A one-dimensional cluster ABCD with contact forces

The real line holds one particle A of mass 1, one particle B of mass 9, one particle C of mass 1 and a fixed centre D. H = Σpᵢ²/2mᵢ + Σgᵢⱼδ(xᵢ − xⱼ) over six pairs (ħ = 1), where g(AB) = −1, g(AC) = −1, g(AD) = −1, g(BC) = 0, g(BD) = −2 and g(CD) = 0. Is ABCD stable, and where is the bottom E of its spectrum?

Decimal bounds, including those on the margin of stability, are rounded outwards (lower ones down, upper ones up). Percentages come from the printed bounds.

A pair of reduced mass μ has the cusp exp(−κ|x|), with κ = −μg: κ(AB) = 1 × 9/10 = 9/10, κ(AC) = 1 × 1/2 = 1/2, κ(AD) = 1 × 1 = 1, κ(BC) = 0 × 9/10 = 0, κ(BD) = 2 × 9 = 18 and κ(CD) = 0 × 1 = 0. So AB is bound at −½ × 9/10 × 1 = −9/20, AC is bound at −½ × 1/2 × 1 = −1/4, AD is bound at −½ × 1 × 1 = −1/2 and BD is bound at −½ × 18 × 2 = −18.

Share each particle's kinetic energy equally among its attractive pairs (three for A, two for B, one for C), which then have reduced masses μ(AB) = 18/7, μ(AC) = 3/4, μ(AD) = 3 and μ(BD) = 18. That gives E ≥ −Σμg²/2 = −2193/56 ≥ −39.1608.

Barta: E is at least the least Hψ/ψ of any positive ψ. The product ψ of the six cusps cancels every δ, and decays in each gap at the rate a = Σκ of the pairs spanning it. With vᵢ = −∂ᵢ ln ψ/mᵢ, the twelve orderings up to reflection have
ordering | a | v | Hψ/ψ = −Σ½mv² | probability, rounded to sum to 1
ABCD | 12/5, 39/2, 19 | −12/5, −19/10, 1/2, 0 | −77/4 | 0.0048
ABDC | 12/5, 39/2, 1/2 | −12/5, −19/10, 0, 1/2 | −77/4 | 0.1831
ACBD | 12/5, 19/10, 19 | −12/5, 1/2, −19/10, 0 | −77/4 | 0.0495
ACDB | 12/5, 19/10, 189/10 | −12/5, 1/2, 0, 21/10 | −457/20 | 0.0497
ADBC | 12/5, 97/5, 1/2 | −12/5, 0, 21/10, 1/2 | −457/20 | 0.1841
ADCB | 12/5, 97/5, 189/10 | −12/5, 0, 1/2, 21/10 | −457/20 | 0.0049
BACD | 189/10, 39/2, 19 | −21/10, −3/5, 1/2, 0 | −403/20 | 0.0006
BADC | 189/10, 39/2, 1/2 | −21/10, −3/5, 0, 1/2 | −403/20 | 0.0233
BCAD | 189/10, 97/5, 19 | −21/10, −1/2, 2/5, 0 | −401/20 | 0.0006
BDAC | 189/10, 19/10, 1/2 | −21/10, 0, 7/5, 1/2 | −419/20 | 0.2387
CABD | 1/2, 19/10, 19 | −1/2, −7/5, −19/10, 0 | −347/20 | 0.2374
CBAD | 1/2, 97/5, 19 | −1/2, −21/10, 2/5, 0 | −401/20 | 0.0233
The least value, in ACDB, ADBC and ADCB, proves E ≥ −457/20 = −22.8500. The probabilities go as 1/Πa, and averaging with their unrounded values gives E ≤ −20004/995 ≤ −20.1045.

The v need not be a gradient. Squaring ∂ᵢ + mᵢvᵢ proves E ≥ −max Σ½mv² whenever the separation speeds of two neighbours, before and after their exchange, add up to at least −2g: 2 for AB, 2 for AC, 2 for AD, 0 for BC, 4 for BD and 0 for CD. The centre D keeps v = 0. The optimum rounds to this, with v reversed and negated in mirror images.
ordering | v | Σ½mv²
ABCD | −2.39, −1.96, 0.59, 0 | 20.3173
ABDC | −2.17, −1.99, 0, 0.59 | 20.34895
ACBD | −2.12, 0.55, −2, 0 | 20.39845
ACDB | −2.05, 0.55, 0, 2 | 20.2525
ADBC | −1.97, 0, 2.01, 0.57 | 20.28335
ADCB | −2.16, 0, 0.55, 1.99 | 20.3045
BACD | −2.11, −0.54, 0.63, 0 | 20.3787
BADC | −2.11, −0.29, 0, 0.63 | 20.27495
BCAD | −2.11, −0.67, 0.16, 0 | 20.2717
BDAC | −2.01, 0, 1.71, 1.11 | 20.25855
CABD | −1.24, −1.91, −1.99, 0 | 20.4133
CBAD | −0.67, −2.11, −0.03, 0 | 20.25935
In ADBC, for instance, AD has 1.97 + 0.03 = 2 with DABC, DB has 2.01 + 1.99 = 4 with ABDC and BC has −1.44 + 1.44 = 0 with ADCB. Hence E ≥ −20.4133.

For an upper bound, let the rate in a gap depend freely on the two groups that it separates: a = 2.2 for A–BCD, 18.7 for B–ACD, 0.73 for C–ABD, 19.7 for D–ABC, 19.6 for AB–CD, 2.3 for AC–BD and 19.3 for AD–BC.
ordering | probability, rounded to sum to 1 | v | Σ½mv² | contacts Σga
ABCD | 0.0075 | −2.2, −29/15, −0.1, 0 | 19.25 | −2.2
ABDC | 0.2026 | −2.2, −29/15, 0, 0.73 | 19.51 | −2.2 − 39.2 = −41.4
ACBD | 0.0640 | −2.2, −0.1, −29/15, 0 | 19.25 | −2.2 − 39.4 = −41.6
ACDB | 0.0674 | −2.2, −0.1, 0, 187/90 | 21.85 | −2.2 − 37.4 = −39.6
ADBC | 0.2058 | −2.2, 0, 619/300, 0.73 | 21.84 | −2.2 − 38.6 = −40.8
ADCB | 0.0080 | −2.2, 0, 0.6, 187/90 | 22.03 | −2.2
BACD | 0.0009 | −187/90, −0.9, −0.1, 0 | 19.84 | −18.7 − 19.6 = −38.3
BADC | 0.0238 | −187/90, −0.9, 0, 0.73 | 20.10 | −18.7 − 19.6 = −38.3
BCAD | 0.0009 | −187/90, −0.6, −0.4, 0 | 19.69 | −19.3 − 19.7 = −39
BDAC | 0.2032 | −187/90, 0, 1.57, 0.73 | 20.93 | −37.4 − 2.3 − 0.73 = −40.43
CABD | 0.1929 | −0.73, −1.57, −29/15, 0 | 18.32 | −0.73 − 2.3 − 39.4 = −42.43
CBAD | 0.0230 | −0.73, −619/300, −0.4, 0 | 19.50 | −19.3 − 19.7 = −39
The unrounded entries give E ≤ −20.2050, and sums of 3, 8 and 24 such functions give −20.2122, −20.2335 and −20.2456 (1.1 s).

Against E ≤ −20.2456, relative gaps are 93% for shared kinetic energy, 13% for Barta and 0.36% for the unrounded v, whose bound is −20.3188 (30 ms). Uncertified, the optimum's multipliers (and the trial state) give probability 0.231 (0.219) to ADBC, 0.215 (0.210) to ABDC and 0.169 (0.196) to BDAC, the trial state's three likeliest orderings, while ⟨δ⟩ is 1.88 (1.84) for AB, 0.76 (0.64) for AC, 1.89 (1.88) for AD, 0.56 (0.60) for BC, 18.05 (18.08) for BD and 0.56 (0.61) for CD.

The same bound on the fragments gives thresholds of at least −19.8943 for C + ABD, −73/4 for AC + BD, at least −18.0001 for A + BCD, at least −0.8675 for B + ACD, at least −0.7971 for D + ABC, −1/2 for AD + BC and −9/20 for AB + CD. So ABCD is stable, by at least 0.3513, or about 1.7% of |E|.